Raising a lower bound a few operators at a time: H₄⁻ as a regular tetrahedron with edges of 2.10 Å

H₄⁻, as a regular tetrahedron with edges of 2.10 Å. We keep all 5 electrons, in 4 delocalized ROHF/6-31G orbitals of the doublet, named by their main parts. Filled in the mean field: 1 = s(H1) + s(H2) + s(H3) + s(H4), 2 = s(H1) − s(H2) + s(H3) − s(H4). Half filled: 3 = s(H1) − s(H2) − s(H3) + s(H4). Empty: 4 = s(H1) + s(H2) − s(H3) − s(H4).

Let a_p and b_p remove an up and a down electron from orbital p, and E_pq = a_p†a_q + b_p†b_q. Then H = Σ h_pq E_pq + ½ Σ (pq|rs) (E_pq E_rs − δ_qr E_ps) is defined by these rounded integrals, with h_pq = h_qp and (pq|rs) = (qp|rs) = (rs|pq). Any others are set to zero. That can drop small repulsion integrals, apart from their mean field, which we add to h. With that and the rounding, this H is only a model of the active space. Energies are in millihartree.
h11 = −1365, h22 = −1160, h33 = −1165, h44 = −1182
(11|11) = 346, (11|22) = 326, (11|33) = 328, (11|44) = 347, (22|22) = 320, (22|33) = 318, (22|44) = 337, (33|33) = 323, (33|44) = 339, (44|44) = 366
(12|12) = 85, (13|13) = 86, (14|14) = 94, (23|23) = 86, (24|24) = 98, (34|34) = 100
(12|34) = 90, (13|24) = 89, (14|23) = 88

E₀ is the lowest energy of this finite-basis H for 5 electrons with total spin 1/2. ⟨H⟩ is linear in the moments γ_pq = ⟨E_pq⟩ and Γ(pq|rs) = ⟨E_pq E_rs⟩ − δ_qr γ_ps, the spin-free one- and two-electron reduced density matrices (RDMs). As H is real, we can take the state to be real, with γ_pq = γ_qp and Γ(pq|rs) = Γ(rs|pq) = Γ(qp|sr). Minimizing ⟨H⟩ over all values of the moments that meet a chosen set of necessary conditions is a semidefinite program, and gives a lower bound (the variational 2-RDM method, or bootstrap).

Our operators are the excitations E_pq, the triplet excitations M_pq = √6 b_p†a_q, the singlet pairs S_pq = b_q a_p + b_p a_q, the triplet pairs T_pq = √6 a_q a_p, the hole pairs S† and T†, and c_p = √2 a_p and c†. The square roots only clear fractions. Averaging a state over all directions of its spin leaves γ and Γ unchanged, so we always do so, for trial states too. Then γ and Γ determine the averages of our operators' products. Normal ordering gives
⟨E_pq†E_rs⟩ = δ_pr γ_qs + Γ(qp|rs)
⟨M_pq†M_rs⟩ = 3δ_pr γ_qs − Γ(qp|rs) − 2Γ(qs|rp)
⟨S_pq†S_rs⟩ = Γ(pr|qs) + Γ(ps|qr)
⟨T_pq†T_rs⟩ = Γ(pr|qs) − Γ(ps|qr)
For holes, add 2δ_pq w_rs + 2δ_rs w_pq − δ_ps w_rq − δ_rq w_ps to each Γ(pq|rs), where w = δ − γ.

The N-representability conditions that we impose are:
- Sum rules, two for the number of electrons and one for the total spin: R = Σ γ_pp − 5, R_pq = Σ_r Γ(pq|rr) − 4γ_pq and V = Σ Γ(pq|qp) + 4 are zero.
- Box bounds: 0 ≤ γ_pp ≤ 2, 0 ≤ Γ(pp|qq) ≤ 4, and any other γ is within ±1 and Γ within ±2.
- ⟨A†A⟩ ≥ 0 for each single operator A above.
- The square O†O has ⟨O†O⟩ ≥ 0 for every real combination O of the operators in a chosen basis, so that their moment matrix ⟨A†B⟩ is positive semidefinite. It has a block for each type of operator, and the constant 1 counts as type E. Complete blocks give the P (S, T), Q (S†, T†) and G (E, M) conditions.

This H is small enough to diagonalize, so we do that first. To make a trial state, we take the main kets of the exact lowest state, and optimize and round their amplitudes. This trial state, which we don't normalize, gives an upper bound. In its kets, pq creates the singlet pair a_p†b_q† + a_q†b_p†, pp creates a_p†b_p†, and a lone p creates a_p†.
ψ = 20|11 33 2⟩ − 14|11 44 2⟩ − 7|13 22 4⟩ − 3|22 34 1⟩
Its energy is U ≈ −3414.149. The orbitals hold 1.89, 1.11, 1.30 and 0.70 electrons. By the gap we mean U minus the lower bound, and by a gain or loss a rise or fall of the lower bound. We also solve with complete blocks beforehand, and use that bound and E₀ to judge our progress and decide when to stop.

We start with an empty basis. The bound is then −6534.

At each step we look for single operators or small groups that would rule out the current minimizer, and shortlist them, mainly by cheap estimates that use ψ. We try each candidate by solving again, and keep the one that raises the bound most per operator. Those that we show or work through are picked afterwards: the winner, and a sample that favours large gains and violations. Choices are made before rounding, and ties or very near ties are broken arbitrarily. Gains, losses and computed bounds follow from the rounded gaps, so a very small gain or loss shows as zero. Moments, matrix entries, weights and other diagnostics are each rounded from unrounded values, so they can disagree in the last digits, or show as zero when small. Numbers are computed in floating point unless they are called proved. Proved bounds are rounded outwards, and the windows between them come from the printed numbers. By the minimizer we mean the optimal moments, taken near their analytic centre if they aren't unique.

The dual solution is a certificate: it writes ⟨H⟩ as the bound plus nonnegative terms, such as weighted squares. A term's slack is its value in ψ, so the slacks add up to the gap and show where the bound, or ψ, falls short. In a tight certificate, an operator's square can therefore have a large weight only if the operator nearly annihilates ψ. A certificate's split into squares isn't unique, so squares that we quote in different places can come from different splits.

Step 1. The gap is 3120. We try 22 candidates, and show 12.
Terms with most slack, taking at most one from each block: 180(2 + Γ(12|43)) has 364; 178(2 + Γ(13|24)) has 356; 180(2 + Γ(12|34)) has 355.
(a) The minimizer has Γ(12|43) = −2 (0.02 in ψ; coefficient 180 in ⟨H⟩, counting every term with this moment) and Γ(13|42) = −2 (−0.23 in ψ; coefficient 178 in ⟨H⟩). For A = S14† and B = S23†,
⟨A†A⟩ = 2 − γ11 − γ44 + Γ(11|44) + Γ(14|41) = 0
⟨A†B⟩ = Γ(12|43) + Γ(13|42) = −4, ⟨B†B⟩ = 2 − γ22 − γ33 + Γ(22|33) + Γ(23|32) = 0
So O = A + B has ⟨O†O⟩ = −8.0, against 0.02 in ψ.
Adding S14† and S23† would constrain Γ(12|43) and Γ(13|42), whose box-bound terms have slack 364 + 315 = 679. They gain 669.
(b) The minimizer has Γ(12|43) = −2 (0.02 in ψ; coefficient 180 in ⟨H⟩) and Γ(13|42) = −2 (−0.23 in ψ; coefficient 178 in ⟨H⟩). For A = M13 and B = M24,
⟨A†A⟩ = 3γ33 − 2Γ(11|33) − Γ(13|31) = 0
⟨A†B⟩ = −2Γ(12|43) − Γ(13|42) = 6, ⟨B†B⟩ = 3γ44 − 2Γ(22|44) − Γ(24|42) = 1.67
So O = A − 0.9B has ⟨O†O⟩ = −9.4, against 0.41 in ψ.
Adding M13 and M24 would constrain Γ(12|43) and Γ(13|42), whose box-bound terms have slack 364 + 315 = 679. They gain 414.
(c) The minimizer has Γ(13|24) = −2 (0.00 in ψ; coefficient 178 in ⟨H⟩) and Γ(14|23) = −2 (0.00 in ψ; coefficient 176 in ⟨H⟩). For A = S12† and B = S34†,
⟨A†A⟩ = 2 − γ11 − γ22 + Γ(11|22) + Γ(12|21) = 0
⟨A†B⟩ = Γ(13|24) + Γ(14|23) = −4, ⟨B†B⟩ = 2 − γ33 − γ44 + Γ(33|44) + Γ(34|43) = 0
So O = A + B has ⟨O†O⟩ = −8.0, against less than 0.01 in ψ.
Adding S12† and S34† would constrain Γ(13|24) and Γ(14|23), whose box-bound terms have slack 356 + 352 = 708. They gain 655.
Gains from other candidates: E12, E34 and E43 → 772; M12 and M34 → 413; M14 and M32 → 406; S12 and S34 → 534; S13 and S24 → 532; S14 and S23 → 540; S11†, S22† and S33† → 434; S11†, S33† and S44† → 450; S13† and S24† → 656.
We keep S14† and S23†. To see why S14† and S23† go together, note that S14†|13 22 4⟩ = −S23†|11 44 2⟩ and S14†|22 34 1⟩ = −S23†|11 44 2⟩. In ψ, |13 22 4⟩, |22 34 1⟩ and |11 44 2⟩ have amplitudes −7, −3 and −14, so they cancel in S14† + 0.71 S23†. Its square averages to less than 0.0001 in ψ, against 0.15 for S14† alone. The new certificate has S23† in the square of S14† + 0.62 S23†, with weight 142, and its cross terms with S23† supply all of the coefficient 178 of Γ(13|42) in ⟨H⟩.

Step 2. The gap is 2451. We try 22 candidates, and show 11.
(a) The minimizer has Γ(12|12) = −2 (0.00 in ψ; coefficient 85 in ⟨H⟩) and Γ(14|32) = −2 (−0.30 in ψ; coefficient 176 in ⟨H⟩). For A = M12, B = M21 and C = M43,
⟨A†A⟩ = 3γ22 − 2Γ(11|22) − Γ(12|21) = 0.88
⟨A†B⟩ = −3Γ(12|12) = 6, ⟨B†B⟩ = 3γ11 − 2Γ(11|22) − Γ(12|21) = 2.25
⟨A†C⟩ = −Γ(12|34) − 2Γ(14|32) = 6, ⟨B†C⟩ = −Γ(12|43) − 2Γ(13|42) = −0.13, ⟨C†C⟩ = 3γ33 − 2Γ(33|44) − Γ(34|43) = 2.87
So O = A − 0.7B − 0.6C has ⟨O†O⟩ = −13, against 2.6 in ψ.
Adding M12, M21 and M43 would constrain Γ(12|34), Γ(14|32), Γ(12|12) and Γ(12|43), whose box-bound terms have slack 355 + 299 + 170 + 4 = 828. They gain 445.
(b) The minimizer has Γ(13|24) = −2 (0.00 in ψ; coefficient 178 in ⟨H⟩) and Γ(14|23) = −2 (0.00 in ψ; coefficient 176 in ⟨H⟩). For A = S12† and B = S34†,
⟨A†A⟩ = 2 − γ11 − γ22 + Γ(11|22) + Γ(12|21) = 0
⟨A†B⟩ = Γ(13|24) + Γ(14|23) = −4, ⟨B†B⟩ = 2 − γ33 − γ44 + Γ(33|44) + Γ(34|43) = 0
So O = A + B has ⟨O†O⟩ = −8.0, against less than 0.01 in ψ.
Adding S12† and S34† would constrain Γ(13|24) and Γ(14|23), whose box-bound terms have slack 356 + 352 = 708. They gain 664, though neither helps alone.
(c) The minimizer has Γ(13|24) = −2 (0.00 in ψ; coefficient 178 in ⟨H⟩), Γ(14|23) = −2 (0.00 in ψ; coefficient 176 in ⟨H⟩), γ22 = 1.25, γ44 = 0.79, Γ(11|44) = 1.29, Γ(14|41) = −0.21, Γ(22|33) = 1.75 and Γ(23|32) = 0.25. For O = M14 − M32,
⟨O†O⟩ = [3γ44 − 2Γ(11|44) − Γ(14|41)] + [3γ22 − 2Γ(22|33) − Γ(23|32)] + 2[2Γ(13|24) + Γ(14|23)] = 0.00 + 0.00 − 12.00 = −12.00, against 1.3 in ψ.
Adding M14 and M32 would constrain Γ(13|24) and Γ(14|23), whose box-bound terms have slack 356 + 352 = 708. They gain 449.
Gains from other candidates: E13 and E42 → 237; E24 and E31 → 189; M13 and M42 → 304; M14 and M23 → 453; M23 and M41 → 198; S12 and S34 → 566; S13 and S24 → 563; S22†, S33† and S44† → 474.
We keep S12† and S34†.

Step 3. The gap is 1787. We try 22 candidates, and show 11.
Terms with most slack: 180(2 + Γ(12|34)) has 355; 176(2 + Γ(14|32)) has 299.
(a) The minimizer has Γ(14|32) = −2 (−0.30 in ψ; coefficient 176 in ⟨H⟩), Γ(12|34) = −2 (−0.03 in ψ; coefficient 180 in ⟨H⟩), Γ(33|44) = 1.30 (0.11 in ψ), γ22 = 1.30, γ33 = 1, Γ(11|22) = 2.30, Γ(12|21) = −0.70 and Γ(34|43) = −0.57. For O = M12 − 0.9 M43,
⟨O†O⟩ = [3γ22 − 2Γ(11|22) − Γ(12|21)] + 0.81[3γ33 − 2Γ(33|44) − Γ(34|43)] + 1.8[Γ(12|34) + 2Γ(14|32)] = 0.00 + 0.79 − 10.80 = −10.01, against 2.3 in ψ.
Adding M12 and M43 would constrain Γ(12|34) and Γ(14|32), whose box-bound terms have slack 355 + 299 = 654. They gain 344.
(b) The minimizer has Γ(12|34) = −2 (−0.03 in ψ; coefficient 180 in ⟨H⟩) and Γ(14|32) = −2 (−0.30 in ψ; coefficient 176 in ⟨H⟩). For A = S13† and B = S24†,
⟨A†A⟩ = 2 − γ11 − γ33 + Γ(11|33) + Γ(13|31) = 0
⟨A†B⟩ = Γ(12|34) + Γ(14|32) = −4, ⟨B†B⟩ = 2 − γ22 − γ44 + Γ(22|44) + Γ(24|42) = 0
So O = A + B has ⟨O†O⟩ = −8.0, against 0.12 in ψ.
Adding S13† and S24† would constrain Γ(12|34) and Γ(14|32), whose box-bound terms have slack 355 + 299 = 654. They gain 703, though neither helps alone.
(c) The minimizer has γ44 = 1, Γ(11|44) = 1.70, Γ(14|41) = −0.41, Γ(22|33) = 1.30 and Γ(23|32) = 0.09. For O = M14 − M23,
⟨O†O⟩ = [3γ44 − 2Γ(11|44) − Γ(14|41)] + [3γ33 − 2Γ(22|33) − Γ(23|32)] + 2[2Γ(12|34) + Γ(14|32)] = 0.01 + 0.31 − 12.00 = −11.68, against 1.1 in ψ.
Adding M14 and M23 would constrain Γ(12|34) and Γ(14|32), whose box-bound terms have slack 355 + 299 = 654. They gain 417.
Gains from other candidates: E12 and E43 → 169; M12, M34 and M43 → 488; M21 and M34 → 280; M32 and M41 → 208; M34 and M43 → 157; S13 and S24 → 602; S22, S33 and S44 → 502; S11† and S33† → 172.
We keep S13† and S24†. Note that S13†|13 22 4⟩ = 2 S24†|11 33 2⟩ and S13†|22 34 1⟩ = −S24†|11 33 2⟩. In ψ, |13 22 4⟩, |22 34 1⟩ and |11 33 2⟩ have amplitudes −7, −3 and 20, so they cancel in S13† + 0.55 S24†. Its square averages to 0 in ψ, against 0.18 for S13† alone. The new certificate has S24† in the square of S13† + 0.89 S24†, with weight 99, and its cross terms with S24† supply all of the coefficient 176 of Γ(14|32) in ⟨H⟩.

Step 4. The gap is 1084. We try 22 candidates, and show 10.
Terms with most slack: 98(2 + Γ(24|24)) has 196; 94(2 + Γ(14|14)) has 188; 86(2 + Γ(13|13)) has 172.
(a) The minimizer has Γ(12|12) = −2 (0.00 in ψ; coefficient 85 in ⟨H⟩) and Γ(13|13) = −2 (0.00 in ψ; coefficient 86 in ⟨H⟩). For A = S11†, B = S22†, C = S33† and D = S44†,
⟨A†A⟩ = 4 − 4γ11 + 2Γ(11|11) = 0
⟨A†B⟩ = 2Γ(12|12) = −4, ⟨B†B⟩ = 4 − 4γ22 + 2Γ(22|22) = 0
⟨A†C⟩ = 2Γ(13|13) = −4, ⟨B†C⟩ = 2Γ(23|23) = −4, ⟨C†C⟩ = 4 − 4γ33 + 2Γ(33|33) = 0
⟨A†D⟩ = 2Γ(14|14) = −4, ⟨B†D⟩ = 2Γ(24|24) = −4, ⟨C†D⟩ = 2Γ(34|34) = −4, ⟨D†D⟩ = 4 − 4γ44 + 2Γ(44|44) = 0
So O = A + B + C + D has ⟨O†O⟩ = −48, against 0.2 in ψ.
Adding S11†, S22†, S33† and S44† would constrain Γ(24|24), Γ(14|14), Γ(13|13), Γ(23|23) and 2 more, whose box-bound terms have slack 196 + 188 + 172 + 172 + 286 = 1014. They gain 1022.
(b) The minimizer has Γ(13|13) = −2 (0.00 in ψ; coefficient 86 in ⟨H⟩). For A = M13 and B = M31,
⟨A†A⟩ = 3γ33 − 2Γ(11|33) − Γ(13|31) = 0
⟨A†B⟩ = −3Γ(13|13) = 6, ⟨B†B⟩ = 3γ11 − 2Γ(11|33) − Γ(13|31) = 2.12
So O = A − 0.8B has ⟨O†O⟩ = −8.2, against 1.2 in ψ.
Adding M13 and M31 would constrain Γ(13|13), whose box-bound term has slack 172. They gain 124.
(c) The minimizer has Γ(13|13) = −2 (0.00 in ψ; coefficient 86 in ⟨H⟩). For A = S11† and B = S33†,
⟨A†A⟩ = 4 − 4γ11 + 2Γ(11|11) = 0
⟨A†B⟩ = 2Γ(13|13) = −4, ⟨B†B⟩ = 4 − 4γ33 + 2Γ(33|33) = 0
So O = A + B has ⟨O†O⟩ = −8.0, against 1.2 in ψ.
Adding S11† and S33† would constrain Γ(13|13), whose box-bound term has slack 172. They gain 172, though neither helps alone.
Gains from other candidates: E12 and E21 → 92; E13 and E31 → 91; M13, M24 and M31 → 131; S11, S22, S33 and S44 → 949; S11, S33 and S44 → 429; S22 and S33 → 109; S11†, S22† and S33† → 487.
We keep S11†, S22†, S33† and S44†. Note that S33†|11 44 2⟩ = S44†|11 33 2⟩. These kets have amplitudes −14 and 20 in ψ, so they cancel in S33† + 0.7 S44†. Its square averages to 0 in ψ, against 1.2 for S33† alone. The new certificate has S44† in the square of S44† + 0.98 S33† + 0.96 S22† + 0.92 S11†, with weight 26, and its cross terms with S44† supply all of the coefficient 94 of Γ(14|14) in ⟨H⟩.

Step 5. The gap is 61.6. We try 22 candidates, and show 11.
Terms with most slack: the square of S24 with weight 34 has 14; the square of S22† + 0.89 S11† + 0.86 S44† + 0.66 S33† with weight 24 has 9; 4.0(2 + Γ(12|34)) has 8.
(a) The minimizer has Γ(12|43) = −2 (0.02 in ψ; coefficient 180 in ⟨H⟩), Γ(12|34) = −2 (−0.03 in ψ; coefficient 180 in ⟨H⟩), γ22 = 1.35, γ33 = 1.33, γ44 = 0.39, Γ(12|21) = −1.21, Γ(34|34) = −0.74 and Γ(34|43) = −0.33. For O = E12 + 0.8 E34 + 0.7 E43,
⟨O†O⟩ = [γ22 + Γ(12|21)] + 0.64[γ44 + Γ(34|43)] + 0.49[γ33 + Γ(34|43)] + 1.6Γ(12|43) + 1.4Γ(12|34) + 1.12Γ(34|34) = 0.14 + 0.04 + 0.49 − 3.20 − 2.80 − 0.83 = −6.16, against 0.13 in ψ.
Adding E12, E34 and E43 gains 21.6.
(b) The minimizer has Γ(14|32) = 1.81 (−0.30 in ψ; coefficient 176 in ⟨H⟩) and Γ(12|34) = −2 (−0.03 in ψ; coefficient 180 in ⟨H⟩). For A = T13† and B = T24†,
⟨A†A⟩ = 6 − 3γ11 − 3γ33 + Γ(11|33) − Γ(13|31) = 0
⟨A†B⟩ = Γ(12|34) − Γ(14|32) = −3.81, ⟨B†B⟩ = 6 − 3γ22 − 3γ44 + Γ(22|44) − Γ(24|42) = 1.51
So O = A + 0.8B has ⟨O†O⟩ = −5.1, against 1.6 in ψ.
Adding T13† and T24† gains 7.6.
(c) The minimizer has γ11 = 1.93. For O = E21 + 0.9 E34 + 0.7 E43,
⟨O†O⟩ = [γ11 + Γ(12|21)] + 0.81[γ44 + Γ(34|43)] + 0.49[γ33 + Γ(34|43)] + 1.8Γ(12|34) + 1.4Γ(12|43) + 1.26Γ(34|34) = 0.72 + 0.05 + 0.49 − 3.60 − 2.80 − 0.93 = −6.07, against 0.87 in ψ.
Adding E21, E34 and E43 gains 22.3.
Gains from other candidates: E12 and E43 → 6.5; E13, E24 and E31 → 7.5; E21 and E34 → 7.0; E34 and E43 → 10.6; M13 and M24 → 3.8; M14 and M23 → 6.2; S22, S33 and S44 → 15.0; T14† and T23† → 4.0.
We keep E21, E34 and E43. Note that E34|11 44 2⟩ = E43|11 33 2⟩. These kets have amplitudes −14 and 20 in ψ, so they cancel in E34 + 0.7 E43. Its square averages to 0.0022 in ψ, against 0.59 for E34 alone. The new certificate has E43 in the square of E34 + 0.47 E43 + 0.08 E21, with weight 27, and its cross terms with E43 supply 26 of the coefficient 100 of Γ(34|34) in ⟨H⟩.

If a square averages to −v at the minimizer, forcing it up to zero should raise the bound by about kv²/2, where k is its stiffness. A new operator often gains more than that, since it allows other squares too. One extra solve gives the stiffness of every square: 1/k = gᵀ(∇²Φ)⁻¹g, where g is the gradient of that average with respect to the independent moments, and Φ = −μ Σ log det is the interior-point solver's barrier, summed over the blocks and scalar inequalities, at the central path's point with μ = gap/200. These estimates can be a poor guide, so we leave them out at steps where box bounds account for much of the gap, and out of a step's table, or its set of worked examples, if that has an estimate far above the gap.

Step 6. The gap is 39.3. We try 22 candidates, and show 8.
Slack in each block or other part of the certificate, leaving out any that rounds to zero: box bounds 4.0, single operators 22.3, E 2.0, S† 11.0.
Terms with most slack: the square of S24 with weight 36 has 14; the square of S22† + 0.89 S11† + 0.84 S44† + 0.75 S33† with weight 29 has 7.
(a) The minimizer has Γ(13|24) = −2 (0.00 in ψ; coefficient 178 in ⟨H⟩), γ22 = 1.19, γ44 = 0.52, Γ(11|44) = 0.90, Γ(14|23) = 1.91, Γ(14|41) = −0.45, Γ(22|33) = 1.10 and Γ(23|32) = −0.55. For O = M14 − 0.7 M32,
⟨O†O⟩ = [3γ44 − 2Γ(11|44) − Γ(14|41)] + 0.49[3γ22 − 2Γ(22|33) − Γ(23|32)] + 1.4[2Γ(13|24) + Γ(14|23)] = 0.21 + 0.94 − 2.93 = −1.78, against 0.66 in ψ.
Adding M14 and M32 would give the enlarged matrix the lowest eigenvalue −1.2, whose eigenvector's square has stiffness 12, which suggests a gain of 8.6. They gain 2.9.
(b) The minimizer has Γ(13|24) = −2 (0.00 in ψ; coefficient 178 in ⟨H⟩) and Γ(13|42) = 0.92 (−0.23 in ψ; coefficient 178 in ⟨H⟩). For A = E13, B = E24, C = E31 and D = E42,
⟨A†A⟩ = γ33 + Γ(13|31) = 0.13
⟨A†B⟩ = Γ(13|42) = 0.92, ⟨B†B⟩ = γ44 + Γ(24|42) = 0
⟨A†C⟩ = Γ(13|13) = −0.04, ⟨B†C⟩ = Γ(13|24) = −2, ⟨C†C⟩ = γ11 + Γ(13|31) = 0.71
⟨A†D⟩ = Γ(13|24) = −2, ⟨B†D⟩ = Γ(24|24) = −0.63, ⟨C†D⟩ = Γ(13|42) = 0.92, ⟨D†D⟩ = γ22 + Γ(24|42) = 0.67
So O = A − B − 0.9C + 0.8D has ⟨O†O⟩ = −7.8, against 2.3 in ψ.
Adding E13, E24, E31 and E42 would give eigenvalue −2.2 and stiffness 0.80, so we expect 1.9. They gain 10.5.
Gains from other candidates: E12 → 0.1; E13 and E24 → 0.1; E13, E31 and E42 → 3.5; M13 and M42 → 3.3; T12 and T34 → 2.3; T12† and T34† → 3.9.
We keep E13, E24, E31 and E42.

With 17 operators added, the bound is −3442.96 and the gap is 28.81. We stop here, because little is left to gain in this way.

To judge what completing one block would gain, we can add up kv²/2 over the negative eigenvectors that it would have at the last minimizer:
block | lowest eigenvalue | Σ kv²/2 | gain
E | −0.029 | 0.07 | 0.51
M | −0.26 | 0.64 | 1.33
S | −0.011 | 0.01 | 0.11
T | 0.75 | 0 | 0.00
T† | −0.012 | 0.02 | 0.08
Completing every block, which gives all of P, Q and G, would leave a gap of 26.51. Adding the T1 and T2 conditions as well, ⟨O†O + OO†⟩ ≥ 0 for every cubic O, would leave 9.19.

A cheaper search takes the candidate with the highest score per operator at each step, without trying the others. Let −v be the lowest eigenvalue that the candidate's block would have at the minimizer, and s the average in ψ of that eigenvector's square. To offset the factors √6, we divide the violations in blocks M, T and T† by 3 before comparing them. From the same start, each score picks up to 13 operators, and stops sooner if it finds no candidate that fits. These are its picks, and the gap after each:
By the violation v: S11†, S22†, S33† and S44† → 2159; S12† and S34† → 1471; S13† and S24† → 774; S14† and S23† → 61.6; E12, E34 and E43 → 40.0.
By the relative violation v/(v + s): S11† and S22† → 2963; S33† → 2686; S44† → 2159; S12† and S34† → 1471; S14† and S23† → 759; S13† and S24† → 61.6; T12† and T34† → 57.8.
By their product v²/(v + s): S11†, S22†, S33† and S44† → 2159; S12† and S34† → 1471; S14† and S23† → 759; S13† and S24† → 61.6; E12, E34 and E43 → 40.0.
The search above left 39.3 after 13 operators.

For a proof in whole numbers, we take the conditions that we chose, and leave out operators or split blocks wherever that loses little. We then search for whole numbers near their sum-of-squares certificate for 4⟨H⟩, by lattice reduction and simulated annealing, having found nothing good enough for 2⟨H⟩. Each Gram matrix Z below is given by its lower triangle. It is positive semidefinite, since in Gaussian elimination every pivot is positive, and so Σ Z_AB ⟨A†B⟩ ≥ 0.

E24: 96
E13: 0 37
E42: 58 4 36
Pivots: 96, 37, 0.53

E34: 101
E43: 62 39
E21: 8 4 2
Pivots: 101, 0.94, 0.48

S11†: 263
S22†: 85 87
S33†: 86 86 86
S44†: 94 69 69 59
Pivots: 263, 60, 1.0, 0.09

S12†: 505
S34†: 352 254
Pivots: 505, 8.6

S13†: 489
S24†: 352 254
Pivots: 489, 0.62

S14†: 482
S23†: 356 338
Pivots: 482, 75

Single squares, with |O|² = O†O: 7|M44|² + 112|T14†|² + 189|T13†|² + 173|T12†|²
Sum rules: −860 R + 163 R11 + 463 R22 + 471 R33 + 631 R44 + 3 V
Subtract the averages of all these from 4⟨H⟩. For example, these coefficients of 4⟨H⟩ split as follows:
Γ(12|21): 340 = 2 (E) − 173 (single squares) + 505 (S†) + 6 (sum rules)
Γ(13|31): 344 = 37 (E) − 189 (single squares) + 489 (S†) + 6 (sum rules) + 1 (remainder)
Γ(14|32): 704 = 704 (S†)
Γ(23|32): 344 = 338 (S†) + 6 (sum rules)
Γ(34|34): 400 = 124 (E) + 276 (S†)
The remainder is −13780 + Γ(13|31) + Γ(44|44), which by the box bounds is at least −13782.
So E₀ ≥ −13782/4. The computed bound was −3442.96, so this shorter proof gives up 2.54.

With the trial state, we have proved −3445.5 ≤ E₀ ≤ −3414.1, a window of 31.4. Our earlier diagonalization gave E₀ ≈ −3417.4, so the lower bound is off by 28.1 and the upper by 3.3.